Quantum free energy of a double well coupled linearly to an oscillator at T = 1/3

With ħ and Boltzmann's constant 1, H = (p_x² + p_y²)/2 + V on the whole plane, and V = −(1/2)x² + (9/2)(−x + y)² + (1/4)x⁴. Bound F = −T ln Z, where Z = tr e^(−H/T).

Bounds are rounded outwards (lower ones down, upper ones up), and the gaps between them come from the printed numbers, unless stated otherwise.

Expanded, V = (1/4)x⁴ + 4x² − 9xy + (9/2)y².

Take a Gaussian state centred at 0 with covariances [3/5, 1/2; 1/2, 19/30] in position and [21/16, −7/8; −7/8, 5/4] in momentum. By Wick, ⟨x⁴⟩ = 27/25, ⟨x²⟩ = 3/5, ⟨xy⟩ = 1/2 and ⟨y²⟩ = 19/30, so ⟨H⟩ = 41/32 + 27/100 + 12/5 − 9/2 + 57/20 = 1841/800. The covariances' product has eigenvalues (n + ½)² = 0.25103, 0.45314, and those Bose occupations give the entropy S = Σ[(n + 1)ln(n + 1) − n ln n] ≈ 0.4991. Any state has ⟨H⟩ − TS ≥ F (Gibbs–Bogoliubov), so F ≤ 2.1349.

Oscillator states |n,m⟩ of frequencies 13/4 and 3 about (−3/4, −3/4) have ⟨H⟩ ≈ 0.035503n² + 3.1509n + 3m + 2.8733, whose lowest values are 2.873, 5.873, 6.060, 8.873, 9.060, 9.317. By Peierls's inequality their Boltzmann factors sum to at most Z, so all those with n, m ≤ 17 together give F ≤ 2.8733.

From below, V = (14/3)x² − 9xy + (9/2)y² − 4/9 + P with P = (1/4)(x² − 4/3)² ≥ 0. Dropping P lowers every level, and leaves a harmonic well with floor −4/9, Hessian [28/3, −9; −9, 9] and ω² = (55 − √2917)/6, (55 + √2917)/6. The floor plus Σ T ln(2 sinh(ω/2T)), about −0.44444 + 0.08642 + 2.13121, gives F ≥ 1.7731.

Golden–Thompson, tr e^(A+B) ≤ tr e^A e^B, puts F above its classical value: Z ≤ (T/2π) ∫e^(−V/T). The first factor is 0.053052, and interval arithmetic puts the integral at most 2.2564, so F ≥ 0.7075.

Jensen's inequality for paths about their centroid (Feynman–Hibbs) smears V with variance 1/(12T) = 1/4 into (1/4)x⁴ + (35/8)x² − 9xy + (9/2)y² + 139/64. The same formula then bounds Z from below, with an integral of at least 0.00163176, so F ≤ 3.1182.

Another split, picked for its gap in a larger basis, is V = (23/4)x² − 9xy + (9/2)y² − 49/16 + P with P = (1/4)(x² − 7/2)². Now keep P, and let Π project on the harmonic well's states of few quanta. The levels of ΠHΠ bound F from above. Replacing P by the smaller PΠ(ΠPΠ)⁻¹ΠP (Bazley–Fox) bounds it from below, and changes only finitely many harmonic levels, so the rest sum exactly. Gaps are relative to the estimated mean energy above V's minimum, Δ ≈ 2.54.
quanta | states | F ≥ | F ≤ | gap/Δ | time
1 | 3 | 1.600 | 2.263 | 26% | <0.01 s
2 | 6 | 2.008 | 2.136 | 5.0% | <0.01 s
4 | 15 | 2.0845 | 2.0878 | 0.13% | 0.01 s
6 | 28 | 2.08519 | 2.08611 | 0.036% | 0.01 s
8 | 45 | 2.085348 | 2.085395 | 0.0019% | 0.02 s
12 | 91 | 2.0853562 | 2.0853574 | 4.7×10⁻⁵% | 0.04 s
16 | 153 | 2.0853564 | 2.0853565 | 3.9×10⁻⁶% | 0.1 s
With 28 states the first levels lie in [2.1736, 2.1738], [2.606, 2.610], [3.361, 3.367], [4.21, 4.24], [5.16, 5.23], [6.13, 6.41]. With the first split, 45 states would leave an unrounded gap of 0.29% of Δ. That split's harmonic bound beats the first row's lower bound.

These are the bounds on F over a range of temperatures, with each simple method's parameters chosen anew.
T | harmonic: F ≥ | classical: F ≥ | 153 states | Gaussian: F ≤ | Peierls: F ≤ | Hibbs: F ≤
2/3 | 1.391 | 0.827 | [1.799, 1.800] | 1.884 | 2.864 | 2.062
1/3 | 1.773 | 0.707 | [2.085, 2.086] | 2.135 | 2.874 | 3.119
1/6 | 1.897 | 0.451 | [2.161, 2.162] | 2.194 | 2.874 | 5.195
1/12 | 1.928 | 0.219 | [2.173, 2.174] | 2.200 | 2.874 | 9.786